⁷³Ni in the p3/2–f5/2–p1/2–g9/2 shell model with pairing and quadrupole forces

⁷³Ni is modelled as 17 neutrons outside an inert ⁵⁶Ni core, in the finite basis of the orbits 1p3/2, 0f5/2, 1p1/2 and 0g9/2 at ε = 0, 0.8, 1.1 and 3.5 MeV. They interact only through pairing of time-reversed states, with G = 0.3 MeV (so that a J = 0 pair in one orbit gains (j + ½)G), and the force −0.05 MeV·(r₁r₂/b²)² P₂(cos θ₁₂) between distinct nucleons, for oscillator orbitals of length b. Bound the ground-state energy E, the lowest of 2,293 levels.

After allowing for any numerical error, bounds are rounded outwards (lower ones down, upper ones up). Gaps come from the printed numbers, and each set of other percentages is rounded to sum to 100%, counting any unlisted rest.

Some diagonal elements of the interaction V, in MeV:
f5/2–f5/2, J = 0, 2, 4: −1.13, −0.02, 0.12
f5/2–p1/2, J = 2, 3: −0.03, 0.14
f5/2–g9/2, J = 2…7: −0.24, −0.08, 0.06, 0.15, 0.11, −0.13
p1/2–p1/2, J = 0: −0.30
p1/2–g9/2, J = 4, 5: 0, 0
g9/2–g9/2, J = 0, 2, 4, 6, 8: −1.87, −0.24, −0.01, 0.18, 0.07
Between J = 0 pairs in p3/2, f5/2, p1/2, g9/2, V ≈ [−0.80, −0.78, −0.71, −0.95; −0.78, −1.13, −0.76, −1.16; −0.71, −0.76, −0.30, −0.67; −0.95, −1.16, −0.67, −1.87].

Average over all determinants of (p3/2)⁴ (f5/2)⁶ (p1/2)² (g9/2)⁵. Pair counts times means of the unrounded V are 6·(−0.0325) for p3/2–p3/2, 24·0.0100 for p3/2–f5/2, 8·0.1013 for p3/2–p1/2, 15·(−0.0137) for f5/2–f5/2, 12·0.0700 for f5/2–p1/2, 1·(−0.3000) for p1/2–p1/2 and 10·0.0074 for g9/2–g9/2, with a mean of 0 for the other 60 pairs. With Σε = 24.5, this centroid gives E ≤ 25.77.

H is the sum over 136 pairs of V + (ε₁ + ε₂)/16, whose lowest eigenvalues are at least −3.522 (J = 0⁺), −0.289 (J = 2⁺), −0.187 (J = 0⁺), −0.101 (J = 1⁺), −0.089 (J = 0⁺), −0.041 (J = 2⁺) and −0.020 (J = 4⁺). So E ≥ 136·(−3.522) ≥ −479.00. By Sasaki's bound one pair state holds at most (17 − 1)/2 = 8 pairs, so filling the multiplets gives E ≥ 8·(−3.522) + 40·(−0.289) + 8·(−0.187) + 24·(−0.101) + 8·(−0.089) + 40·(−0.041) + 8·(−0.020) ≥ −46.17.

Minimizing ⟨H⟩ over two-body density matrices that obey necessary conditions gives a lower bound. Coupled to good angular momentum, the matrix has 65 entries. D, Q and G require ⟨O†O⟩ ≥ 0 for O = aa, a†a† and a†a, and T1 and T2 require ⟨O†O + OO†⟩ ≥ 0 for a†a†a† and a†a†a, in blocks labelled by the rank and parity of O. Where a row's optimum clearly violates a block not yet imposed, one is named.
conditions | blocks, largest size | E ≥ | gap | violated eigenvalue | time
D | 13, 6 | −478.86 | 18453% | G(1⁺): −15 | 30 ms
DQ | 26, 6 | −5.40 | 1046% | G(1⁺): −0.95 | 50 ms
DG | 29, 9 | 20.03 | 111% | Q(2⁺): −0.35 | 90 ms
DQG | 42, 9 | 21.35 | 63% | T2(3/2⁺): −0.21 | 0.1 s
+T1 | 63, 16 | 21.43 | 60% | T2(3/2⁺): −0.097 | 0.3 s
+T2 | 88, 50 | 21.61 | 53% | – | 1 s
From above, Hartree–Fock (0.4 s) gives 25.12 and diagonalization in the better parity sector (1,129 states, 0.2 s) gives 23.05. So 21.61 ≤ E ≤ 23.05 MeV, with the lower bound from the +T2 row, whose own certificate isn't printed. Gaps to that upper bound are shares of 2.72 MeV, the trial state's gain below the centroid.

In the trial state, the DQG certificate's squares make up its gap of 1.70 MeV (G 83%, Q 17%). Of its 16 G blocks, these matter most. Listed, from unrounded values, are the lowest eigenvalue at the DQ optimum, the MeV lost if the block is dropped, its squares' value in the trial state, and the main transitions in its leading square.
block | eigenvalue | loss | value | transitions
(1⁺) | −0.95 | 0.13 | 0.38 | 37% g9/2→g9/2, 35% f5/2→f5/2, 21% p3/2→p3/2
(3⁺) | −0.95 | 0.037 | 0.26 | 34% p1/2→f5/2, 24% f5/2→f5/2, 17% f5/2→p1/2
(3⁻) | −0.64 | 0.019 | 0.08 | 76% g9/2→p3/2, 19% g9/2→f5/2
(4⁻) | −0.76 | 0.018 | 0.09 | 75% g9/2→p3/2, 14% g9/2→p1/2, 5% g9/2→f5/2
(2⁻) | −0.64 | 0.0078 | 0.04 | 94% g9/2→f5/2, 6% f5/2→g9/2

The orbits' occupations (uncertified), and the number of pairs in the fullest J = 0 state, with I the total spin:
optimum | p3/2 | f5/2 | p1/2 | g9/2 | pairs | ⟨I²⟩
DQ | 3.48 | 5.11 | 1.59 | 6.83 | 10.49 | −265.9
DQG | 3.88 | 5.74 | 1.84 | 5.54 | 2.15 | 0.0
+T1 | 3.86 | 5.69 | 1.81 | 5.64 | 2.20 | 0.0
+T2 | 3.88 | 5.73 | 1.85 | 5.54 | 2.15 | 0.007
Hartree–Fock | 4.00 | 6.00 | 2.00 | 5.00 | 1.00 | 23.2
diagonalization | 3.92 | 5.81 | 1.88 | 5.39 | 1.61 | 24.8
The +T2 optimum is still no state, as an odd number of nucleons has ⟨I²⟩ ≥ 3/4.

With ⟨H⟩ ≤ 23.05 added, the last rung proves that the lowest state has, on average, 3.12 to 4.00 nucleons in p3/2, 4.67 to 6.00 in f5/2, 0.85 to 2.00 in p1/2 and 4.99 to 6.92 in g9/2.